Rydberg blockade on a 34-site patch of the kagome lattice, at detuning Δ = 2

34 atoms sit on a triangular grid of spacing 1 (dots are empty):
 .   .   1   .   .   2   .   .
   .   .   3   .   4   .   .
 .   5   6   7   8   9  10   .
   .  11   .  12   .  13   .
 .  14  15  16  17  18  19   .
  20   .  21   .  22   .  23
24  25  26  27  28  29  30  31
   .  32   .  33   .  34   .
A radius of 2.3 blockades 163 pairs. No such pair may be doubly excited. In units of half the Rabi frequency, H = −Σ σˣᵢ − Δk on the allowed configurations, where k counts excited atoms and Δ = 2. Bound the lowest energy E₀.

Bounds, including those on Hψ/ψ, ⟨k⟩ and the cliques' levels, are rounded outwards (lower ones down, upper ones up). Widths come from the printed bounds.

Keeping the blockade only inside the cliques {1,3,5,6,7}, {2,4,10}, {8,9,12,13,17,18}, {11,14,15,16,21}, {19,23,30,31}, {20,24,25,26,32}, {22,28,29,33,34}, {27} enlarges the space, which can only lower the energy. Each clique is then a superatom whose drive grows as √size, with lowest level −(2 + √(4 + 4×6))/2 > −3.646, −(2 + √(4 + 4×5))/2 > −3.45, −(2 + √(4 + 4×4))/2 > −3.237, −(2 + √(4 + 4×3))/2 = −3 and −(2 + √(4 + 4×1))/2 > −2.415, so E₀ ≥ −3.646 − 4×3.45 − 3.237 − 3 − 2.415 = −26.098.

Off-diagonal elements are ≤ 0, so E₀ ≥ min Hψ/ψ for any ψ > 0 (Barta). The N(k) configurations with k excitations leave at most F(k) atoms free to be excited. Take ψ = 0.7ᵏ. Then Hψ/ψ (last column) is lowest for an excited set that leaves the most free:
k | N | such a set | its free atoms | F | −k/0.7 − 2k − 0.7F ≥
0 | 1 | {} | {1…34} | 34 | −23.8
1 | 34 | {1} | {2,4,8…34} | 29 | −23.73
2 | 398 | {1,2} | {11…34} | 24 | −23.66
3 | 2013 | {1,2,24} | {11,12,13,15…19,21,22,23,27…31,33,34} | 18 | −22.89
4 | 4503 | {1,2,11,24} | {13,17,18,19,22,23,27…31,33,34} | 13 | −22.82
5 | 4145 | {1,11,24,27,34} | {2,4,8,9,10,13,18,19} | 8 | −22.75
6 | 1308 | {1,2,11,13,24,27} | {30,31,34} | 3 | −22.68
7 | 82 | {1,2,11,13,24,27,30} | {} | 0 | −24
So this ψ gives E₀ ≥ −24.00. From above, ψ = 0.85ᵏ weights the rows by N×0.7225ᵏ ≈ 1, 24.6, 208, 759, 1227, 816, 186, 8.43. The unrounded weights give ⟨k⟩ ≥ 3.987, so E₀ ≤ −(2 + 2/0.85)⟨k⟩ ≤ −17.35.

Now let ψ be any function of k. Barta gives E₀ ≥ −22.87 if every ratio r(k) = ψ(k+1)/ψ(k) has F(k)r(k) ≤ 22.87 − 2k − k/r(k−1). Rounding each down:
  r(0) = 22.87/34 → 0.672
  r(1) = (22.87 − 2 − 1/0.672)/29 → 0.668
  r(2) = (22.87 − 4 − 2/0.668)/24 → 0.661
  r(3) = (22.87 − 6 − 3/0.661)/18 → 0.685
  r(4) = (22.87 − 8 − 4/0.685)/13 → 0.694
  r(5) = (22.87 − 10 − 5/0.694)/8 → 0.708
  r(6) = (22.87 − 12 − 6/0.708)/3 → 0.798
and finally 22.87 − 14 − 7/0.798 ≈ 0.098 ≥ 0. This is a tridiagonal eigenproblem with squared off-diagonals (k+1)F(k) = 34, 58, 72, 72, 65, 48, 21. Rayleigh's upper bound replaces F(k) by its mean (k+1)N(k+1)/N(k), giving 34, 2²×398/34 ≈ 46.8, 3²×2013/398 ≈ 45.5, 4²×4503/2013 ≈ 35.8, 5²×4145/4503 ≈ 23.0, 6²×1308/4145 ≈ 11.4, 7²×82/1308 ≈ 3.07.

Barta's and Rayleigh's bounds, each optimized separately, with parameters counted after symmetry and widths relative to the 4.9956 that driving provably gains below −14:
  ψ(k), from the two tridiagonal eigenvalues (7 parameters): [−22.8609, −17.5552], 106%
  a factor per excited atom (18 parameters, 0.2 s): [−23.1109, −18.7679], 87%
  × a function of k (24 parameters, 0.4 s): [−21.3684, −18.7978], 51%
  × a factor per free atom (41 parameters, 1 s): [−19.8637, −18.9531], 18%
  eigenvector (all 12,484 configurations): [−18.9957, −18.9956]

Eigenvectors also give E₀ ≥ −17.7812 at Δ = 1.75 and −20.3023 at 2.25. By concavity in Δ, the ground state's ⟨k⟩ lies between 4(18.9956 − 17.7812) = 4.8576 and 4(20.3023 − 18.9956) = 5.2268.